The Neumann gap of a polyomino of 23 squares

· A B C · · · ·
· · D E F G · ·
· · H I J K · ·
· L M N O P Q R
S T U V · · · ·
· W · · · · · ·

With ∂ψ/∂n = 0 on the boundary of these 23 unit squares, the continuum −∇² has λ₁ = 0. Bound λ₂. How good are the upper bounds from its area and moments?

Bounds are rounded outwards (lower ones down, upper ones up). Widths and ratios come from the printed bounds.

Let m be the mean of ψ on a square. Over adjacent pairs, Σ(m − m′)² ≤ ∫|∇ψ|², and the variance within the squares is at most ∫|∇ψ|²/π². Adding the variances between and within them gives 1/λ₂ ≤ 1/a + 1/π², where a is the gap of the squares' graph Laplacian.

Dropping BD, DH, FJ, GK, MN, NO, OP, TU and UV leaves a tree. Join every pair of squares by its path. By Cauchy–Schwarz, 23/a is at most the largest total length of the paths through one link.

link | smaller side | sizes | each side's summed distances to it | total length
HI | HLMSTUW | 7, 16 | 16, 37 | 7×16 + 16×16 + 7×37 = 627
HM | LMSTUW | 6, 17 | 10, 53 | 6×17 + 17×10 + 6×53 = 590
EI | ABCDEFG | 7, 16 | 10, 43 | 7×16 + 16×10 + 7×43 = 573
IJ | JKOPQR | 6, 17 | 11, 43 | 6×17 + 17×11 + 6×43 = 547
LM | LSTW | 4, 19 | 5, 71 | 4×19 + 19×5 + 4×71 = 455
JK | KPQR | 4, 19 | 6, 61 | 4×19 + 19×6 + 4×61 = 434
LT | STW | 3, 20 | 2, 90 | 3×20 + 20×2 + 3×90 = 370
KP | PQR | 3, 20 | 3, 80 | 3×20 + 20×3 + 3×80 = 360
CE | ABC | 3, 20 | 3, 63 | 3×20 + 20×3 + 3×63 = 309
PQ | QR | 2, 21 | 1, 100 | 2×21 + 21×1 + 2×100 = 263
BC | AB | 2, 21 | 1, 83 | 2×21 + 21×1 + 2×83 = 229
EF | FG | 2, 21 | 1, 66 | 2×21 + 21×1 + 2×66 = 195
IN | NV | 2, 21 | 1, 57 | 2×21 + 21×1 + 2×57 = 177
QR | R | 1, 22 | 0, 121 | 22 + 121 = 143
ST | S | 1, 22 | 0, 111 | 22 + 111 = 133
TW | W | 1, 22 | 0, 111 | 22 + 111 = 133
AB | A | 1, 22 | 0, 104 | 22 + 104 = 126
FG | G | 1, 22 | 0, 87 | 22 + 87 = 109
MU | U | 1, 22 | 0, 79 | 22 + 79 = 101
NV | V | 1, 22 | 0, 78 | 22 + 78 = 100
JO | O | 1, 22 | 0, 70 | 22 + 70 = 92
DE | D | 1, 22 | 0, 68 | 22 + 68 = 90

So a ≥ 23/627 and λ₂ ≥ 0.0365. The full Laplacian has the diagonal (1, 3, 2, 3, 4, 3, 2, 3, 4, 4, 3, 2, 4, 4, 3, 3, 2, 1, 1, 4, 3, 2, 1). With 0.167 taken off it, the pivots are 0.833, 1.63, 1.22, 1.91, 1.83, 2.29, 1.40, 1.87, 1.81, 1.96, 0.806, 1.83, 1.08, −4.74, 6.35, 3.29, 1.53, 0.179, 0.833, 1.98, 1.78, 1.02, 0.0018. Only N's is negative, so a > 0.167 and λ₂ ≥ 0.164. From above, try a bilinear ψ with these corner values:

  ·   3   3   4   4   ·   ·   ·   ·
  ·   3   3   3   4   8   9   ·   ·
  ·   ·  −1   0   4   8   9   ·   ·
  · −14  −9  −4   2   8  14  22  24
−21 −17 −13  −8  −2   8  16  21  24
−20 −19 −17  −9  −7   ·   ·   ·   ·
  · −20 −20   ·   ·   ·   ·   ·   ·

Summed from A to W, ∫|∇ψ|² = (0 + 4 + 4 + 76 + 60 + 96 + 6 + 286 + 208 + 160 + 136 + 196 + 246 + 312 + 424 + 304 + 264 + 40 + 48 + 112 + 300 + 166 + 34)/6 = 1741/3, ∫ψ² = (324 + 382 + 508 + 94 + 300 + 1344 + 2604 + 580 + 112 + 1168 + 3484 + 6418 + 2724 + 480 + 784 + 4912 + 12120 + 18652 + 13362 + 9856 + 5118 + 1600 + 13012)/36 = 49969/18 and ∫ψ = −1/2. Without its mean, ψ gives λ₂ ≤ 0.210. On triangles of diameter h, Crouzeix–Raviart elements with Liu's correction, and conforming linear ones, give these lower and upper bounds:

h | edges | lower | upper | width/upper | time
1 | 153 | 0.176 | 0.210 | 16% | 10 ms
1/2 | 582 | 0.185 | 0.199 | 7.0% | 30 ms
1/4 | 2268 | 0.1894 | 0.1943 | 2.5% | 60 ms
1/8 | 8952 | 0.1908 | 0.1928 | 1.0% | 0.5 s (also bounding λ₃ to λ₆)

From the picture's lower left corner, the centroid is (7/2, 145/46), the variances of x and y are 863/276 and 13009/6348, and their covariance is 7/23. So 4x + y, less its mean, gives λ₂ ≤ 0.312, which is 1.6 times the table's 0.1928. The disc of equal area (Szegő–Weinberger) gives 1.8412²π/23 ≤ 0.464, or 2.4 times.